Driven Jaynes–Cummings model with a Stark term: lowest level of a sector

A doublet (σz = ±1, σ₊ = σ₋† = |↑⟩⟨↓|) couples to an untruncated oscillator a. In units of a's quantum,
H = a†a + σz + 0.25σz a†a + 0.4(aσ₊ + a†σ₋) + 1.5(σ₊ + σ₋).
Enclose the lowest energy E among the states that H connects to |0,↓⟩ (no quanta).

Bounds are rounded outwards (lower ones down, upper ones up). Gaps, misses and percentage errors come from the printed numbers.

aσ₊ annihilates |0,↓⟩, and σ₊ and a†σ₋ alternately generate |0,↓⟩, |0,↑⟩, |1,↓⟩, |1,↑⟩, |2,↓⟩, …. In this chain d(n) = ⟨n|H|n⟩ and β(n) = ⟨n−1|H|n⟩², counting sites from 0.
|j,↓⟩: d(2j) = j − 1 − 0.25j = 0.75j − 1, β(2j) = 0.16j.
|j,↑⟩: d(2j+1) = j + 1 + 0.25j = 1.25j + 1, β(2j+1) = 2.25.
Thus d = −1, 1, −0.25, 2.25, 0.5, 3.5, 1.25, 4.75, … and β = 0, 2.25, 0.16, 2.25, 0.32, 2.25, 0.48, 2.25, ….

For any weight q > 0, a link can lower the energy by at most qψ(n)² + (β/q)ψ(n−1)², by a completed square. So H ≥ diag R, with R(n) = d(n) − q(n) − β(n+1)/q(n+1) and q(0) = 0. The weights q(2j) = 0.4j and q(2j+1) = 2.5 give
R(2j) = 0.75j − 1 − 0.4j − 0.9 = 0.35j − 1.9,
R(2j+1) = 1.25j + 1 − 2.5 − 0.4 = 1.25j − 1.9.
So R = −1.9, −1.9, −1.55, −0.65, −1.2, … and E ≥ R(0) = −1.9.

Now keep sites 0 to 5 exact. For the tail, q(2j) = 0.64j and q(2j+1) = 3 give
R(2j) = 0.75j − 1 − 0.64j − 0.75 = 0.11j − 1.75,
R(2j+1) = 1.25j + 1 − 3 − 0.25 = 1.25j − 2.25.
Beyond site 5, R(n) ≥ R(6) = −1.42 ≥ x = −1.84, so there the pivots of H − x, eliminated inwards by p(n) = d(n) − x − β(n+1)/p(n+1), are at least q(n). From q(6) = 1.92, rounding down:
p(5): 5.34 − 0.48/1.92 → 5.09
p(4): 2.34 − 2.25/5.09 → 1.897
p(3): 4.09 − 0.32/1.897 → 3.921
p(2): 1.59 − 2.25/3.921 → 1.016
p(1): 2.84 − 0.16/1.016 → 2.682
p(0): 0.84 − 2.25/2.682 → 0.001
All are positive, so E ≥ −1.84. The state ψ = (50, −28, 11, −4, 1) has Σψ² = 3422 and Σdψ² = −2500 + 784 − 30.25 + 36 + 0.5 = −1709.75, and the links subtract 2(1400√2.25 + 308√0.16 + 44√2.25 + 4√0.32) ≥ 4582.9, so ⟨H⟩ ≤ (−1709.75 − 4582.9)/3422 ≤ −1.838.

The coupling lowers the level by S = d(0) − E ≈ 0.839. Each row is a separate certificate, whose pivots keep more digits than the worked ones.
last site kept | lower (pivots) | upper (chain cut there) | gap/S | time
1 | −1.862 | −1.802 | 0.072 | 2 ms
2 | −1.847 | −1.825 | 0.026 | 2 ms
3 | −1.8396 | −1.8382 | 0.0017 | 2 ms
4 | −1.83927 | −1.83892 | 4.2e-4 | 3 ms
6 | −1.8390873 | −1.8390852 | 2.5e-6 | 4 ms
7 | −1.839086061 | −1.839086027 | 4.1e-8 | 2 ms

The bound −1.9 misses by 7.3% of S, of which 32% is ⟨R⟩ − R(0) and 68% the dropped squares. Uncertified, ⟨a†a⟩ ≈ 0.0417 and ⟨σz⟩ ≈ −0.532.

Second-order perturbation theory about site 0 gives −1 − 2.25/2 ≈ −2.125, which is too low by 34% of S. Fourth order adds (2.25/2²)(2.25/2 − 0.16/0.75) ≈ 0.513, and the sum, −1.612, is too high by 27% of S.

With the couplings scaled by λ, new round weights, and the miss and S taken from each row's upper bound:
λ | bound from the least R | E | its miss/S
0.25 | −1.0938 | [−1.0685, −1.0684] | 37%
0.5 | −1.375 | [−1.255, −1.254] | 48%
1.5 | −3.025 | [−2.558, −2.557] | 30%
2 | −4.000 | [−3.339, −3.338] | 28%
3 | −5.500 | [−5.009, −5.008] | 12%